³⁴Cl in the s1/2–d3/2 shell model with pairing and quadrupole forces, spin 0

³⁴Cl is modelled as three protons and three neutrons outside an inert ²⁸Si core, in the finite basis of the orbits 1s1/2 and 0d3/2 at ε = 0 and 1.3 MeV. They interact only through isovector pairing of time-reversed states, with G = 0.6 MeV (so that a J = 0 pair in one orbit gains (j + ½)G), and the force −0.12 MeV·(r₁r₂/b²)² P₂(cos θ₁₂) between distinct nucleons, for oscillator orbitals of length b. Bound E, the lowest of the 11 levels with spin I = 0.

After allowing for any numerical error, bounds are rounded outwards (lower ones down, upper ones up). Gaps come from the printed numbers, and each set of other percentages is rounded to sum to 100%, counting any unlisted rest.

Diagonal elements of the interaction V, in MeV:
s1/2–s1/2, J = 0, 1: −0.60, 0
s1/2–d3/2, J = 1, 2: −0.24, −0.05 (T = 0) and 0.24, 0.05 (T = 1)
d3/2–d3/2, J = 0…3: −1.49, −0.06, 0.18, −0.06
Between J = 0 pairs in s1/2, d3/2, V ≈ [−0.60, −1.19; −1.19, −1.49].

Average over all determinants of protons (s1/2)² (d3/2)¹, neutrons (s1/2)² (d3/2)¹. Pair counts times means of the unrounded V, isospin 0 then 1, are 3·0 + 3·(−0.6000) for s1/2–s1/2, 2·(−0.1200) + 6·0.1200 for s1/2–d3/2 and (5/8)·(−0.0588) + (3/8)·(−0.1020) for d3/2–d3/2. With Σε = 2.6, this centroid, taken without regard to spin, is 1.21.

H is the sum over 15 pairs of V + (ε₁ + ε₂)/5, whose lowest eigenvalues, with their (J, T), are at least −1.990 (0, 1), −0.192 (1, 0), 0.003 (1, 0) and 0.211 (2, 0). So E ≥ 15·(−1.990) ≥ −29.85. By Yang's bound one pair state holds at most 6·8/(2·12) = 2 pairs, so filling the multiplets gives E ≥ 6·(−1.990) + 6·(−0.192) + 3·0.003 ≥ −13.09.

Minimizing ⟨H⟩ over two-body density matrices that obey necessary conditions gives a lower bound. Coupled to good angular momentum, the matrix has 15 entries, with ⟨I²⟩ = 0. D, Q and G require ⟨O†O⟩ ≥ 0 for O = aa, a†a† and a†a, and T1 and T2 require ⟨O†O + OO†⟩ ≥ 0 for a†a†a† and a†a†a, in blocks labelled by the rank and isospin of O. Where a row's optimum clearly violates a block not yet imposed, one is named.
conditions | blocks, largest size | E ≥ | gap | violated eigenvalue | time
D | 6, 3 | −16.67 | 593% | G(1, 0): −2.8 | 10 ms
DQ | 12, 3 | −16.12 | 572% | G(1, 0): −2.0 | 10 ms
DG | 14, 4 | −2.84 | 57% | T1(3/2, 3/2): −0.11 | 20 ms
DQG | 20, 4 | −2.84 | 57% | T1(3/2, 3/2): −0.11 | 30 ms
+T1 | 27, 5 | −1.79 | 16% | T2(3/2, 1/2): −0.027 | 30 ms
+T2 | 36, 17 | −1.63 | 10% | – | 60 ms
From above, diagonalization (84 states, 9 ms) gives −1.37. So −1.63 ≤ E ≤ −1.37 MeV, with the lower bound from the +T2 row, whose own certificate isn't printed. Gaps to that upper bound are shares of 2.58 MeV, the trial state's gain below the centroid.

In the trial state, the DQG certificate's squares make up its gap of 1.47 MeV (G 97%, D 3%). Of its 8 G blocks, these matter most. Listed, from unrounded values, are the lowest eigenvalue at the DQ optimum, the MeV lost if the block is dropped, its squares' value in the trial state, and the main transitions in its leading square (where that is well determined).
block | eigenvalue | loss | value | transitions
(0, 1) | −0.50 | 3.2 | 0.94 | 60% d3/2→d3/2, 40% s1/2→s1/2
(1, 0) | −2.00 | 1.8 | 0.03 | –
(2, 0) | −1.18 | 0.67 | 0.04 | 76% d3/2→s1/2, 24% s1/2→d3/2
(3, 0) | −0.59 | 0.64 | 0.03 | 100% d3/2→d3/2
(1, 1) | −0.70 | 0.34 | 0.39 | 58% d3/2→s1/2, 30% d3/2→d3/2, 8% s1/2→d3/2

The orbits' occupations (uncertified), and the number of pairs in the fullest J = 0 isotriplet:
optimum | s1/2 | d3/2 | pairs
DQ | 2.00 | 4.00 | 9.50
DQG | 3.21 | 2.79 | 3.01
+T1 | 3.26 | 2.74 | 2.83
+T2 | 3.28 | 2.72 | 2.75
diagonalization | 3.37 | 2.63 | 2.76

With ⟨H⟩ ≤ −1.37 added, the last rung proves that the lowest state has, on average, 2.73 to 3.73 nucleons in s1/2 and 2.27 to 3.27 in d3/2. So s1/2 holds at least 0.27 fewer than the 4 of simple filling.